TM gap above band 6 of a centred rectangular photonic crystal of round rods, with plane group c2mm

Light in the plane of an infinite crystal obeys −∇²E = (2πν)² εE, for the field perpendicular to the plane, where ν is 1 over the vacuum wavelength. The cell is spanned by perpendicular vectors of lengths 1 and 0.8, with the extra translation (1/2, 1/2). With centres in fractional coordinates, ε = 6 in discs of radius 0.04 centred at (0.15, 0.15), (0.15, 0.85), (0.35, 0.35) and (0.35, 0.65); ε = 6 in discs of radius 0.06 centred at (0.1, 1/2) and (0.4, 0); and ε = 1 elsewhere. Bound max ν₆(k) and min ν₇(k) over the Brillouin zone.

Bounds, including that on |k|, are rounded outwards (lower ones down, upper ones up). So are the percentages that bound gap/midgap, which come from the printed bounds on ν.

Wave vectors are listed in the reciprocal basis, so exp(2πi G·r) is periodic for integers G = (h, j) with h + j even, and |G|² = h² + 1.5625j². The discs fill f = 8×π×0.04²/0.8 ≈ 0.05027 and 4×π×0.06²/0.8 ≈ 0.05655 of the cell. So ε has mean 1.534 and Fourier coefficients 5 × Σ f F S, where F = 2J₁(x)/x at x = 2π|G| × radius, and S is the mean of exp(−2πi G·r) over the centres. These are the first few, with each entry calculated from unrounded values:

G | G² | x | F | S | coefficient
(1, 1) | 2.5625 | 0.40, 0.60 | 0.980, 0.955 | 0.345, −0.809 | −0.133
(2, 0) | 4 | 0.50, 0.75 | 0.969, 0.931 | −0.309, 0.309 | 0.006
(0, 2) | 6.25 | 0.63, 0.94 | 0.951, 0.893 | −0.309, 1 | 0.179
(2, 2) | 10.25 | 0.80, 1.21 | 0.921, 0.829 | 0.095, 0.309 | 0.095
(3, 1) | 10.5625 | 0.82, 1.23 | 0.919, 0.824 | −0.559, 0.309 | −0.057
(1, 3) | 15.0625 | 0.98, 1.46 | 0.886, 0.755 | −0.559, −0.809 | −0.297
(4, 0) | 16 | 1.01, 1.51 | 0.879, 0.741 | −0.809, −0.809 | −0.348

Write [g] for a function's matrix in the kept plane waves. Ritz's method, with [ε], gives upper bounds. By Cauchy–Schwarz, multiplication by a positive g is at least the operator that is [1/g]⁻¹ on those waves and 0 on the rest. Apply that to g = c − ε, with a constant c > 6. The omitted waves then decouple and see ε = c. So replacing [ε] by c − [1/g]⁻¹ gives lower bounds, so long as each omitted wave has |k + G|² ≥ cν².

Symmetry and time reversal leave 1/4 of the zone, a quadrilateral with corners Γ = (0, 0), (1, 0), (1, 9/50) and (0, 41/50). There |k| ≤ 1.025, so c = (least omitted |G| − 1.025)²/2.15², rounded down, serves up to ν = 2.15. Where a coarse search puts the edges:

waves | next G² | c | ν₆ at (1, 0) | ν₇ at about (0, 0.410) | time
17 | 15.0625 | 1.76 | ≤ 1.714, no lower bound | ≤ 1.875, no lower bound | 12 ms
41 | 36 | 5.35 | ≤ 1.671, no lower bound | ≤ 1.859, no lower bound | 21 ms
131 | 104 | 18.2 | [1.582, 1.620] | [1.810, 1.830] | 51 ms
349 | 281 | 53.5 | [1.6071, 1.6133] | [1.8232, 1.8269] | 0.3 s

With 349 waves, the symmetry points and corners have:

k | vacuum ν² | ν₆ | ν₇
Γ | 0, 41/16 (×4), 4 (×2) | [1.367, 1.373] | [1.855, 1.858]
(1/2, 1/2) | 0.64 (×2), 2.64 (×2), 3.77 (×2), 5.77 (×2) | [1.494, 1.499] | [1.853, 1.857]
(1, 0) | 1 (×2), 25/16 (×2), 89/16 (×4) | [1.607, 1.614] | [2.014, 2.019]
(1, 9/50) | 1.05 (×3), 2.18, 5.05 (×2), 6.18 (×4) | [1.599, 1.606] | [1.933, 1.939]

The quadratic form is convex in k. So on a triangle, the top Ritz value in the centre's six lowest states is greatest at a corner, and bounds ν₆ from above. Five triangles give ν₆ ≤ 1.669:

corners | its ν there
Γ, (1/2, 9/100), (1/2, 1/2) | 1.457, 1.531, 1.598
Γ, (1/2, 1/2), (0, 41/100) | 1.431, 1.586, 1.518
Γ, (1, 0), (1, 9/50) | 1.541, 1.669, 1.668
(0, 41/100), (1/2, 1/2), (0, 41/50) | 1.529, 1.524, 1.655
(1/2, 9/100), (1, 9/50), (1/2, 1/2) | 1.556, 1.657, 1.532

For ν₇, take the lower-bound form, replace it by its tangent in k at the centre, and add a large penalty, of rank six, on its own six lowest states there. The least eigenvalue is then at most ν₇², and concave in k, so it's least at a corner. Five triangles give ν₇ ≥ 1.706:

corners | its ν there
Γ, (1/2, 9/100), (1/2, 1/2) | 1.756, 1.929, 1.761
Γ, (1/2, 1/2), (0, 41/50) | 1.709, 1.820, 1.788
Γ, (1, 0), (1/2, 9/100) | 1.706, 1.910, 1.940
(1/2, 9/100), (1, 0), (1, 9/50) | 1.912, 1.997, 1.920
(1/2, 9/100), (1, 9/50), (1/2, 1/2) | 1.917, 1.884, 1.785

Now bisect the worst cell repeatedly, each half keeping its parent's bound if that is better.

triangles | max ν₆ ≤ | min ν₇ ≥ | gap/midgap ≥ | time
2 + 2 | 1.780 | 1.635 | not proved | 0.2 s
5 + 5 | 1.669 | 1.706 | 2.1% | 0.5 s
20 + 20 | 1.620 | 1.803 | 10.6% | 2.0 s
80 + 80 | 1.614 | 1.822 | 12.1% | 8.9 s

So 1.614 < ν < 1.822 has no TM mode. Conversely ν₆ ≥ 1.6071 at (1, 0) and ν₇ ≤ 1.8269 at about (0, 0.410), which encloses both edges and limits the ratio to 12.9%. Before rounding, the cutoff's uncertainty in those two levels makes up 95% of the enclosures' combined width. Those two Ritz states hold 74% and 28% of their electric energy where ε = 6.

TE modes fill this gap: band 5 runs from below 1.496 at Γ to above 1.99 at (1, 0).

With 143 waves and other sizes:

radius | max ν₆ | min ν₇
0.025, 0.045 | [1.889, 1.979] | [1.931, 1.945]
0.035, 0.055 | [1.664, 1.723] | [1.854, 1.880]
0.045, 0.065 | [1.491, 1.529] | [1.743, 1.772]
0.055, 0.075 | [1.358, 1.388] | [1.610, 1.643]

Raising ε anywhere lowers every frequency, so 1.723 < ν < 1.743 stays free of TM modes even if each radius errs independently by up to 0.005.